The one-dimensional soft-Coulomb model of [H–Li–H]⁺

Four electrons on a continuous line repel by w(r) = 1/√(r² + 2.25), in atomic units. Fixed nuclei of charges 1, 3 and 1 at x = −2, 0 and 2 attract each with v(x) = −1/√((x + 2)² + 2.25) − 3/√(x² + 2.25) − 1/√((x − 2)² + 2.25). E is the lowest singlet, and E′ the second singlet. Nuclear repulsion is not included.

Bounds, including those on v, orbital energies and Onsager's cost, are rounded outwards (lower ones down, upper ones up). Gaps and the percentage recovered come from the printed numbers.

Cutting the line at ±17 with Neumann conditions can only lower E, and v ≥ −0.295 outside. With one, two, three or four electrons out there, their repulsion dropped and the rest bounded as below, the energy is at least −5.459 − 0.295 = −5.754, −4.377 − 2 × 0.295 = −4.967, −2.455 − 3 × 0.295 = −3.340 or −4 × 0.295 = −1.180. So a lower bound for |x| < 17 holds on the whole line, up to −5.754.

At the nuclei, v(0) = −1/√6.25 − 2 − 1/√6.25 = −2.800 and v(2) = −1/√18.25 − 3/√6.25 − 2/3 = −2.101. Inside the cuts, orbitals 1 to 5 have energies of at least −2.455, −1.893, −1.475, −1.125, −0.872. Dropping w gives E ≥ −2 × 2.455 − 2 × 1.893 = −8.696.

Onsager: w is positive definite, so the four electrons with countercharges 1.1, 1.4 and 1.1 at −2, 0 and 2 have energy ≥ 0, self-terms included. In place of their repulsion, v becomes 0.1/√((x + 2)² + 2.25) − 1.6/√(x² + 2.25) + 0.1/√((x − 2)² + 2.25), at a cost of ½(4 + 1.1² + 1.4² + 1.1²)w(0) + 3.08w(2) + 1.21w(4) ≤ 4.309. The new levels inside the cuts give E ≥ −2 × 0.726 − 2 × 0.365 − 4.309 = −6.491, recovering 86% of w's effect (about 2.55).

A preliminary trial state gives E ≤ −6.14. Bazley's inequality w ≥ P[P(w + c)⁻¹P]⁻¹P − c holds for any projection P and shift c > 0. If P keeps the orbital products with energy under the cutoff −6.14 + 6c, all others stay at or above −6.14, and a finite matrix gives the bound. Projected singly, the pairs in the orbitals (1,1,2,2), even or odd under exchange, would trade means for harmonic means:
pair | number | ⟨w⟩ | 1/⟨1/(w + 0.02)⟩ − 0.02
(1,1) even | 1 | 0.545 | 0.518
(1,2) odd | 3 | 0.458 − 0.064 ≈ 0.394 | 0.367
(1,2) even | 1 | 0.458 + 0.064 ≈ 0.522 | 0.489
(2,2) even | 1 | 0.435 | 0.372
First order is about −8.696 + 0.545 + 3 × 0.394 + 0.522 + 0.435 ≈ −6.012. The cutoff −6.02 keeps 105 singlets and gives −6.155. The best trial state's main configurations in the first eight orbitals have these uncertified weights.
orbitals | energy | in that matrix's lowest state | in the best trial state
(1,1,2,2) | −2 × 2.455 − 2 × 1.893 = −8.696 | 0.8047 | 0.8012
(1,1,2,4) | −2 × 2.455 − 1.893 − 1.125 = −7.928 | 0.1306 | 0.1324
(1,2,2,3) | −2.455 − 2 × 1.893 − 1.475 = −7.716 | 0.0409 | 0.0419
(1,1,3,3) | −2 × 2.455 − 2 × 1.475 = −7.860 | 0.0195 | 0.0197
(1,1,4,4) | −2 × 2.455 − 2 × 1.125 = −7.160 | 0.0018 | 0.0019
(1,2,3,4) | −2.455 − 1.893 − 1.475 − 1.125 = −6.948 | 0.0008 | 0.0009
(1,1,3,5) | −2 × 2.455 − 1.475 − 0.872 = −7.257 | 0.0007 | 0.0007
all others | – | 0.0010 | 0.0013

Rayleigh–Ritz with walls at ±17 gives upper bounds, and gaps are relative to w's effect, 2.55.
c | cutoff | Neumann states | lower | upper | gap | time
0.02 | −6.02 | 105 | −6.1545 | −6.1489 | 0.22% | 0.10 s
0.15 | −5.24 | 309 | −6.1514 | −6.1495 | 0.075% | 0.19 s
0.3 | −4.34 | 915 | −6.15027 | −6.14966 | 0.024% | 0.59 s
At the fixed cutoff −5.24, c = 0.0075 gives −6.1522, c = 0.075 gives −6.1517, c = 0.15 gives −6.1514 and c = 0.165 gives only the omitted states' −5.24 − 6 × 0.165 = −6.23. Altogether −6.15027 ≤ E ≤ −6.14966.

The same method encloses the other state.
state | bound without w (inside the cuts) | main orbitals and weight | lower | upper | minus E
second singlet | −8.278 | (1,1,2,3), 63% | −5.83564 | −5.83504 | [0.31402, 0.31523]

Moving the three nuclei gives:
spacings | nuclear repulsion | that plus E | E′ − E
1, 1 | 6w(1) + w(2) = 3.7282 | [−2.91194, −2.91110] | [0.34940, 0.35195]
1.5, 1.5 | 6w(1.5) + w(3) = 3.1266 | [−3.2865, −3.2850] | [0.3391, 0.3421]
2, 2 | 6w(2) + w(4) = 2.634082 | [−3.51619, −3.51557] | [0.31402, 0.31523]
2.5, 2.5 | 6w(2.5) + w(5) = 2.2495 | [−3.6326, −3.6315] | [0.2777, 0.2805]
3.5, 3.5 | 6w(3.5) + w(7) = 1.7154 | [−3.6907, −3.6892] | [0.2165, 0.2203]
The total falls at each step outwards.